# Aronszajn's intermediate Hamiltonians, which keep a few squares of a positive perturbation: one C–N σ bond and two lone pairs of the anion [CH2-]CNC

The anion C₃H₈N⁻ (SMILES [CH2-]CNC, with its heavy atoms numbered from the left). Bond lengths in Å: C2–N 1.56. We keep 6 electrons in 4 localized RHF/6-31G orbitals, and freeze the other 28. Filled in the mean field: 1 = σ(C2–N), 2 = sp(N), 3 = sp(C1). Empty: 4 = σ*(C2–N). The exchange integrals (pq|pq) listed below are rounded up, to keep the repulsion positive.

H = Σ h_pq E_pq + ½ Σ (pq|rs) (E_pq E_rs − δ_qr E_ps), where E_pq = a†_p↑ a_q↑ + a†_p↓ a_q↓. It is defined by these rounded integrals, in units of 5 millihartree, with h_pq = h_qp and (pq|rs) = (qp|rs) = (rs|pq). Any others are zero.
h11 = −540, h22 = −468, h33 = −286, h44 = −347, h12 = −33, h13 = 6, h14 = 50, h23 = −1, h24 = 13, h34 = 25
(11|11) = 142, (11|22) = 103, (11|33) = 47, (11|44) = 122, (22|22) = 143, (22|33) = 36, (22|44) = 90, (33|33) = 111, (33|44) = 56, (44|44) = 122
(12|12) = 8, (13|13) = 2, (14|14) = 32, (23|23) = 1, (24|24) = 5, (34|34) = 6
(11|12) = 4, (11|13) = 2, (11|14) = −14, (11|24) = −5, (11|34) = −13, (22|12) = 8, (22|13) = 4, (22|14) = −27, (22|24) = −2, (22|34) = −9, (33|12) = 1, (33|13) = −1, (33|14) = 7, (33|23) = 1, (33|24) = −1, (33|34) = 13, (44|12) = 2, (44|13) = −1, (44|14) = 1, (44|23) = 1, (44|24) = −4, (44|34) = −11
(12|14) = −2, (12|23) = 1, (12|24) = −5, (13|14) = −5, (14|24) = −1, (14|34) = 1, (23|24) = −1, (24|34) = 1

Proved bounds are rounded outwards, and the gaps between them come from the printed numbers. Means, estimates and other approximate numbers below are rounded one at a time, so a list of them can miss its exact total in the last digit, and one that shows as zero may just be small.

Let E be the lowest energy of 6 electrons in a singlet. The plan is to write H = B + V, where B's spectrum is known and V is positive, and then to keep just enough of V. We use the whole space to decide what to keep. But the proof needs V's action on only a few states, so it also works when there are infinitely many, provided that B has only finitely many levels, and no continuum, below E. Write n1 = E_11, T12 = E_12 + E_21 and so on.

## A trial state

H is small enough to diagonalize numerically, so we use the ground state and its energy to choose a short trial state, allowing up to nine configurations and 30 determinants in all. For an upper bound, mix these configurations, where |↑↓22⟩ means a†_1↑ a†_2↓ a†_3↑ a†_3↓ a†_4↑ a†_4↓ acting on the vacuum, and so on:
φ1 = |2220⟩
φ2 = |0222⟩
φ3 = |2202⟩
φ4 = |2022⟩
φ5 = |↑↓22⟩ − |↓↑22⟩
φ6 = |↑2↓2⟩ − |↓2↑2⟩
The determinant |2220⟩ has the energy −2·540 − 2·468 − 2·286 + 142 + 143 + 111 + 4·103 + 4·47 + 4·36 − 2·8 − 2·2 − 2·1 = −1470. By the Slater–Condon rules, the lower triangle of ⟨φi|H + 1470|φj⟩ is
φ1: 0
φ2: 32, 348
φ3: 6, 2, 337
φ4: 5, 8, 1, 319
φ5: 2, −36, 0, −44, 604
φ6: −2, 18, 24, −2, −2, 530
Take ψ = 100 φ1 − 9 φ2 − 2 φ3 − φ4 − φ5 + φ6. Then ⟨ψ|H + 1470|ψ⟩ = −31739 and ⟨ψ|ψ⟩ = 10090, so E ≤ −1470 − 31739/10090 ≤ −1473.14.

## Choosing the solvable part

Taking V to be the whole repulsion would leave a lowest energy of about −2732, which is far too low. So put only the repulsion of the density's fluctuation into V. That is ½ Σ (pq|rs) δE_pq δE_rs, with each δE measured from its mean in φ1, and an exact Cholesky factorization shows that it is a sum of squares. What it leaves of H is
−1536 − 48 n1 + 17.5 n2 + 42 n3 + 106.5 n4 − 12.5 T12 + 14.5 T13 − 9 T14 + T24 + 9 T34
Squaring a_p ± a_q and its adjoint bounds each ±T_pq by n_p + n_q, by 4 − n_p − n_q, and so by 2. Use the first if φ1 has fewer than two electrons in p and q, the second if it has more, and otherwise 2. Putting those squares into V too leaves
B = −1682 − 21 n1 + 30 n2 + 56.5 n3 + 106.5 n4

From here on, measure energies from −1470, so that the upper bound from ψ is −3.14. With the occupations written in a row, the lowest of B's 10 singlet levels are
−81 for 2220, −31 for 2211, −4.5 for 2121, 19 for 2202, 45.5 for 2112, 46.5 for 1221
Each square that we keep will have rank one, so adding it to B can lift only one level past a given energy. So a tight bound needs a square for each level of B below E. If no level lies between E and the energy of ψ, that is three squares.

## Keeping one square

Since V = H − B is positive, the Cauchy–Schwarz inequality gives V ≥ V|ψ⟩⟨ψ|V/⟨ψ|V|ψ⟩. More generally, for several states u,
V ≥ Σ V|u_j⟩ (S⁻¹)_jk ⟨u_k|V, with S_jk = ⟨u_j|V|u_k⟩,
because the difference is (1 − R)† V (1 − R), for R = Σ |u_j⟩ (S⁻¹)_jk ⟨u_k|V. Call B plus the right-hand side H′. It acts on each u just as H does, so it is best to start with a good trial state.
For the normalized ψ, V has a mean of about 75.7, and Vψ has a length of about 79.4, with 95% of its weight on 2220 and 4.4% on 0222, leaving out any smaller parts.

The lowest levels of H′ are now about −31.00, −5.61 and −2.11. In its lowest state, the part of V that has been left out has a mean of about 145.00.

## The second square

Let w be the lowest state of H′, normalized, and V′ the part of V that is left out. Adding a state χ to the u raises the energy of w by ⟨χ|V′|w⟩²/⟨χ|V′|χ⟩, but the lowest level can't rise past the present second one. For each new square, we evaluate that formula for every configuration of up to six determinants that the u don't already span. The leading candidates are those in the top three, either by that formula or by their weight in w. Here are the leading candidates out of 10 configurations, with computed values.

|2220⟩: weight 0.000 in w, raises its energy by 0.01, new lowest level −31.00
|22↑↓⟩ − |22↓↑⟩: weight 1.000 in w, raises its energy by 145.00, new lowest level −5.61
|2202⟩: weight 0.000 in w, raises its energy by 3.63, new lowest level −30.51
|↑22↓⟩ − |↓22↑⟩: weight 0.000 in w, raises its energy by 0.81, new lowest level −30.73
|0222⟩: weight 0.000 in w, raises its energy by 0.29, new lowest level −30.85

Take χ1 = |22↑↓⟩ − |22↓↑⟩. For the normalized χ1, V has a mean of about 145.0, and Vχ1 has a length of about 149.6, with 94% of its weight on 2211 and 5.1% on 2202, leaving out any smaller parts.

The lowest levels of H′ are now about −5.61, −2.11 and 15.23. In its lowest state, the part of V that has been left out has a mean of about 85.23.

## The third square

|2220⟩: weight 0.323 in w, raises its energy by 0.08, new lowest level −5.59
|2↑2↓⟩ − |2↓2↑⟩: weight 0.674 in w, raises its energy by 85.03, new lowest level −3.28
|↑22↓⟩ − |↓22↑⟩: weight 0.000 in w, raises its energy by 0.85, new lowest level −5.40
|↑↓22⟩ − |↓↑22⟩: weight 0.000 in w, raises its energy by 4.53, new lowest level −4.28
|0222⟩: weight 0.003 in w, raises its energy by 0.02, new lowest level −5.60

Take χ2 = |2↑2↓⟩ − |2↓2↑⟩. For the normalized χ2, V has a mean of about 126.5, and Vχ2 has a length of about 131.9, with 92% of its weight on 2121 and 6.6% on 1122, leaving out any smaller parts.

The lowest levels of H′ are now about −3.28, 15.23 and 44.59. In its lowest state, the part of V that has been left out has a mean of about 0.64.
The lowest level is now within about 12% of the upper bound, which is our rule for stopping.

## Proving the bound

Completing squares in two different orders shows that the number of levels of H′ below L is the number of levels of B below L, less the number of negative eigenvalues of the Weinstein–Aronszajn matrix
W_jk = S_jk + ⟨u_j|V (B − L)⁻¹ V|u_k⟩.
Take L = −3.28, which has three levels of B below it. With the states as written, and not normalized, the lower triangle of W is about
ψ: −22766
χ1: −70.9, −1119
χ2: −24289, −222, −25953
Gaussian elimination in exact arithmetic, on the unrounded matrix, gives pivots of about −22766, −1119 and −20, of which three are negative. So H′ has no level below L, and E ≥ −1470 − 3.28 = −1473.28.

## Result

So −1473.28 ≤ E ≤ −1473.14 is proved for this Hamiltonian. The window is 0.14 wide (about 0.70 millihartree), against the 3.14 by which the upper bound lies below the mean-field determinant. Diagonalizing in floating point gives E ≈ −1473.19, which isn't part of the proof.

# The same method for 7 electrons in 5 orbitals of the chloromethyl radical

The chloromethyl radical (CH₂Cl, SMILES [CH2]Cl). It lies in the yz plane. Bond lengths in Å: C–H4 1.07. We keep 7 electrons in 5 localized ROHF/cc-pVDZ orbitals of the doublet, and freeze the other 18. Filled in the mean field: 1 = σ(C–H4), 2 = px(Cl), 3 = py(Cl). Half filled: 4 = px(C). Empty: 5 = σ*(C–H4). The exchange integrals (pq|pq) listed below are rounded up, to keep the repulsion positive.

H = Σ h_pq E_pq + ½ Σ (pq|rs) (E_pq E_rs − δ_qr E_ps), where E_pq = a†_p↑ a_q↑ + a†_p↓ a_q↓. It is defined by these rounded integrals, in units of 5 millihartree, with h_pq = h_qp and (pq|rs) = (qp|rs) = (rs|pq). Any others are zero.
h11 = −578, h22 = −537, h33 = −532, h44 = −484, h55 = −389, h13 = 11, h15 = −46, h24 = −8, h35 = −1
(11|11) = 143, (11|22) = 51, (11|33) = 49, (11|44) = 94, (11|55) = 129, (22|22) = 100, (22|33) = 92, (22|44) = 62, (22|55) = 51, (33|33) = 106, (33|44) = 57, (33|55) = 49, (44|44) = 104, (44|55) = 91, (55|55) = 128
(12|12) = 1, (13|13) = 1, (14|14) = 9, (15|15) = 31, (23|23) = 6, (24|24) = 9, (25|25) = 1, (34|34) = 1, (35|35) = 1, (45|45) = 6
(11|13) = 2, (11|15) = 3, (11|24) = 13, (11|35) = −4, (22|13) = −1, (22|15) = 7, (22|24) = −10, (22|35) = 3, (33|13) = −2, (33|15) = 6, (33|24) = −10, (33|35) = 4, (44|15) = 20, (44|24) = 13, (44|35) = −2, (55|13) = 2, (55|15) = −1, (55|24) = 12, (55|35) = −5
(12|14) = 2, (12|45) = 1, (13|15) = −2, (14|25) = 1, (14|45) = 6, (15|24) = 4, (15|35) = 1, (23|34) = −1, (24|35) = −2, (25|45) = 1

Let E be the lowest energy of 7 electrons in a doublet.

## A trial state

H is small enough to diagonalize numerically, so we use the ground state and its energy to choose a short trial state, allowing up to nine configurations and 30 determinants in all. For an upper bound, mix these configurations, where |222↑0⟩ means a†_1↑ a†_1↓ a†_2↑ a†_2↓ a†_3↑ a†_3↓ a†_4↑ acting on the vacuum, and so on:
φ1 = |222↑0⟩
φ2 = |022↑2⟩
φ3 = |↑22↑↓⟩ − 2|↑22↓↑⟩ + |↓22↑↑⟩
φ4 = |↑↑22↓⟩ + |↑↓22↑⟩ − 2|↓↑22↑⟩
φ5 = |2↑↑2↓⟩ − |2↑↓2↑⟩
The determinant |222↑0⟩ has the energy −2·578 − 2·537 − 2·532 − 484 + 143 + 100 + 106 + 4·51 + 4·49 + 2·94 + 4·92 + 2·62 + 2·57 − 2·1 − 2·1 − 9 − 2·6 − 9 − 1 = −2270. By the Slater–Condon rules, the lower triangle of ⟨φi|H + 2270|φj⟩ is
φ1: 0
φ2: 31, 360
φ3: −18, 18, 945
φ4: 12, 9, −15, 1548
φ5: 4, 0, 0, 30, 623
Take ψ = 200 φ1 − 17 φ2 + 4 φ3 − φ4 − φ5. Then ⟨ψ|H + 2270|ψ⟩ = −126631 and ⟨ψ|ψ⟩ = 40393, so E ≤ −2270 − 126631/40393 ≤ −2273.13.

## Choosing the solvable part

Taking V to be the whole repulsion would leave a lowest energy of about −3801, which is far too low. So put only the repulsion of the density's fluctuation into V. That is ½ Σ (pq|rs) δE_pq δE_rs, with each δE measured from its mean in φ1, and an exact Cholesky factorization shows that it is a sum of squares. What it leaves of H is
−1944 − 90.5 n1 − 47.5 n2 − 38.5 n3 − 18.5 n4 + 76.5 n5 + 8.5 T13 + 2 T15 − 11.5 T24 + 4.5 T35
Squaring a_p ± a_q and its adjoint bounds each ±T_pq by n_p + n_q, by 4 − n_p − n_q, and so by 2. Use the first if φ1 has fewer than two electrons in p and q, the second if it has more, and otherwise 2. Putting those squares into V too leaves
B = −2037 − 82 n1 − 36 n2 − 30 n3 − 7 n4 + 76.5 n5

From here on, measure energies from −2270, so that the upper bound from ψ is −3.13. With the occupations written in a row, the lowest of B's 40 doublet levels are
−70 for 22210, −47 for 22120, −41 for 21220, 5 for 12220, 13.5 for 22201, 36.5 for 22111 (two states)
Each square that we keep will have rank one, so adding it to B can lift only one level past a given energy. So a tight bound needs a square for each level of B below E. If no level lies between E and the energy of ψ, that is three squares.

## Keeping one square

For the normalized ψ, V has a mean of about 64.2, and Vψ has a length of about 70.3, with 90% of its weight on 22210 and 9.4% on 02212, leaving out any smaller parts.

The lowest levels of H′ are now about −47.00, −41.00 and −3.26. In its lowest state, the part of V that has been left out has a mean of about 112.00.

## The second square

Here are the leading candidates out of 40 configurations, with computed values.

|222↑0⟩: weight 0.000 in w, raises its energy by 0.00, new lowest level −47.00
|2220↑⟩: weight 0.000 in w, raises its energy by 0.00, new lowest level −47.00
|22↑20⟩: weight 1.000 in w, raises its energy by 112.00, new lowest level −41.00
2|↑2↑2↓⟩ − |↑2↓2↑⟩ − |↓2↑2↑⟩: weight 0.000 in w, raises its energy by 1.28, new lowest level −46.34
|02↑22⟩: weight 0.000 in w, raises its energy by 6.32, new lowest level −42.78

Take χ1 = |22↑20⟩. For the normalized χ1, V has a mean of about 112.0, and Vχ1 has a length of about 117.9, with 90% of its weight on 22120, 6.9% on 02122 and 1.7% on 12121, leaving out any smaller parts.

The lowest levels of H′ are now about −41.00, −3.26 and 4.35. In its lowest state, the part of V that has been left out has a mean of about 111.00.

## The third square

|222↑0⟩: weight 0.000 in w, raises its energy by 0.02, new lowest level −40.99
|2↑220⟩: weight 1.000 in w, raises its energy by 111.00, new lowest level −3.27
2|↑↑22↓⟩ − |↑↓22↑⟩ − |↓↑22↑⟩: weight 0.000 in w, raises its energy by 1.07, new lowest level −40.45
|022↑2⟩: weight 0.000 in w, raises its energy by 0.00, new lowest level −41.00
|0↑222⟩: weight 0.000 in w, raises its energy by 6.36, new lowest level −36.75

Take χ2 = |2↑220⟩. For the normalized χ2, V has a mean of about 111.0, and Vχ2 has a length of about 116.6, with 91% of its weight on 21220 and 7.1% on 01222, leaving out any smaller parts.

The lowest levels of H′ are now about −3.27, 4.35 and 13.50. In its lowest state, the part of V that has been left out has a mean of about 0.24.
The lowest level is now within about 12% of the upper bound, which is our rule for stopping.

## Proving the bound

Take L = −3.27, which has three levels of B below it. With the states as written, and not normalized, the lower triangle of W is about
ψ: −232
χ1: 0, −159
χ2: −116, 0, −209
Gaussian elimination in exact arithmetic, on the unrounded matrix, gives pivots of about −232, −159 and −151, of which three are negative. So H′ has no level below L, and E ≥ −2270 − 3.27 = −2273.27.

## Result

So −2273.27 ≤ E ≤ −2273.13 is proved for this Hamiltonian. The window is 0.14 wide (about 0.70 millihartree), against the 3.13 by which the upper bound lies below the mean-field determinant. Diagonalizing in floating point gives E ≈ −2273.19, which isn't part of the proof.